Bounds on the magnetization of the Hubbard model on a chain with four-rings and three sites per cell at n = 8/9

Spin-½ electrons move on an infinite one-dimensional lattice with sites A, B and C in each cell. Each cell's bonds, with the far end's cell offset in brackets, are of three types:
  α: A–B, A–C
  β: A–A(1)
  γ: B–C(1)
Coordination numbers are 4 for A, and 2 for B and C.

  H = −Σ_bonds t T_ij + Σ_sites U d_i,

with T_ij = Σ_σ (c†_iσ c_jσ + h.c.), n_i = n_i↑ + n_i↓ and d_i = n_i↑ n_i↓. Here t = 1 and U = 3. There are n = 8/9 electrons per site, or 8/3 per cell. Let m be twice the total Sᶻ per site, and e(m) the lowest energy per site at that m. How large can m be in a ground state, with and without a field term −b m?

Bounds are rounded outwards (lower ones down, upper ones up), the lines' intercepts down and trial values Φ up; a tiny safety margin can shift even round values. Percentages come from the printed numbers, and the percentage of saturation is rounded up.

Lower bounds come from Anderson's argument. In a symmetry-averaged state equivalent terms have equal means, so one cell of H − μ Σ n_i − 2bSᶻ has the same mean as any cluster operator h with the same total coefficient for each type of term. That mean is at least the lowest level of h over all particle numbers. The equivalent sites are B ~ C. The coefficients are optimized on the sites A0 B0 A1 C1, and then on A0 B0 A1 B1 C1 A2 C2, there with T_ij and S_i·S_j allowed on further pairs (S_i the spin at i), in 2 s a point. Sites are named by position, so B1 is site B of cell 1. Upper bounds are from matrix-product states of bond dimension up to 56. The gap between the two is given relative to the energy 0.836 that the lowest trial state gains over uncorrelated sites, filled at random so as to minimize just the on-site terms. These have energy 0.

At m = 2/9, with sites numbered from 1 as listed, the coefficients on four sites, at μ = 0.64 and b = 0.09, round to
  h = −2(T_12 + T_34)/2 − T_13 − T_24 + 3(d_1 + d_3)/2 + 6(d_2 + d_4)/2 − 0.64(n_1 + n_3)/2 − 1.28(n_2 + n_4)/2 − 0.18(Sᶻ_1 + Sᶻ_3)/2 − 0.36(Sᶻ_2 + Sᶻ_4)/2.
With 0, 1, 2, … electrons the lowest levels are about 0.00, −2.56, −4.56, −4.675, −4.676, −3.53, −2.13, 1.15, 5.16. The proved minimum gives e ≥ [−4.6763 + 0.64 × 8/3 + 0.09 × 2/3]/3 ≥ −0.970.

At m = 7/9, the coefficients on four sites, at μ = 0.9 and b = 2.1, round to
  h = −2(T_12 + T_34)/2 − T_13 − T_24 + 3(d_1 + d_3)/2 + 6(d_2 + d_4)/2 − 0.9(n_1 + n_3)/2 − 1.8(n_2 + n_4)/2 − 4.2(Sᶻ_1 + Sᶻ_3)/2 − 8.4(Sᶻ_2 + Sᶻ_4)/2.
The levels are about 0.00, −4.50, −7.00, −9.000, −9.000, −8.30, −5.60, −2.00, 3.60. The proved minimum gives e ≥ [−9.0001 + 0.9 × 8/3 + 2.1 × 7/3]/3 ≥ −0.567.

The table's other lower bounds, including all those on 7 sites, come from separate certificates that are not shown. Unless stated otherwise, what follows uses the better lower bound in each row. Full polarization is m = 8/9. Each certificate holds at every m, as a line of slope b below e(m).
m | lower bound, 4 sites | lower bound, 7 sites | upper bound | gap | the better bound's line
0 | −0.982 | −0.882 | −0.836 | 5.5% | −0.882
2/9 | −0.970 | −0.870 | −0.822 | 5.7% | −0.892 + 0.099m
4/9 | −0.948 | −0.816 | −0.766 | 6.0% | −0.981 + 0.371m
5/9 | −0.868 | −0.755 | −0.696 | 7.1% | −1.144 + 0.699m
2/3 | −0.770 | −0.657 | −0.602 | 6.6% | −1.519 + 1.293m
7/9 | −0.567 | −0.508 | −0.470 | 4.5% | −1.59 + 1.39m
8/9 | −0.334 | −0.334 | −0.305 | 3.5% | –
At full polarization any large enough b will do, so no line is listed.

Without a field, no line may lie above a trial energy at the ground state's m. Here the state with m = 0 reaches −0.836, so m ≤ (−0.836 + 0.981)/0.371 ≤ 0.40. That is 45% of saturation at most. By convexity and spin reversal e(0) is the minimum, so full polarization costs at least −0.334 + 0.836 = 0.502 and at most −0.305 + 0.882 = 0.577 per site. To beat the state with m = 7/9, saturation needs b ≥ (−0.334 + 0.470)/(1/9) ≥ 1.224.

In a field, m minimizes e − bm. A line a + sm and a trial value Φ of e − bm then require a + (s − b)m ≤ Φ.
  At b = 0.3 the state with m = 4/9 reaches −0.899, so m ≥ (−0.899 + 0.882)/(0 − 0.3) ≥ 0.05 and m ≤ (−0.899 + 1.144)/(0.699 − 0.3) ≤ 0.62.
  At b = 0.6 the state with m = 4/9 reaches −1.032, so m ≥ (−1.032 + 0.892)/(0.099 − 0.6) ≥ 0.27 and m ≤ (−1.032 + 1.519)/(1.293 − 0.6) ≤ 0.71.
  At b = 0.8 the state with m = 5/9 reaches −1.140, so m ≥ (−1.140 + 0.981)/(0.371 − 0.8) ≥ 0.37 and m ≤ (−1.140 + 1.590)/(1.39 − 0.8) ≤ 0.77.
  At b = 1.1 the state with m = 2/3 reaches −1.335, so m ≥ (−1.335 + 0.981)/(0.371 − 1.1) ≥ 0.48 and m ≤ (−1.335 + 1.590)/(1.39 − 1.1) ≤ 0.88.

Convexity also brackets the field that holds a given m between chords (lower limits under 0.01 are left out):
  m = 2/9: b ≤ (−0.766 + 0.870)/(2/9) ≤ 0.47
  m = 4/9: b ≥ (−0.816 + 0.836)/(4/9) ≥ 0.04 and b ≤ (−0.602 + 0.816)/(2/9) ≤ 0.97
  m = 5/9: b ≥ (−0.755 + 0.822)/(1/3) ≥ 0.20 and b ≤ (−0.470 + 0.755)/(2/9) ≤ 1.29
  m = 2/3: b ≥ (−0.657 + 0.766)/(2/9) ≥ 0.49 and b ≤ (−0.305 + 0.657)/(2/9) ≤ 1.59
  m = 7/9: b ≥ (−0.508 + 0.696)/(2/9) ≥ 0.84 and b ≤ (−0.305 + 0.508)/(1/9) ≤ 1.83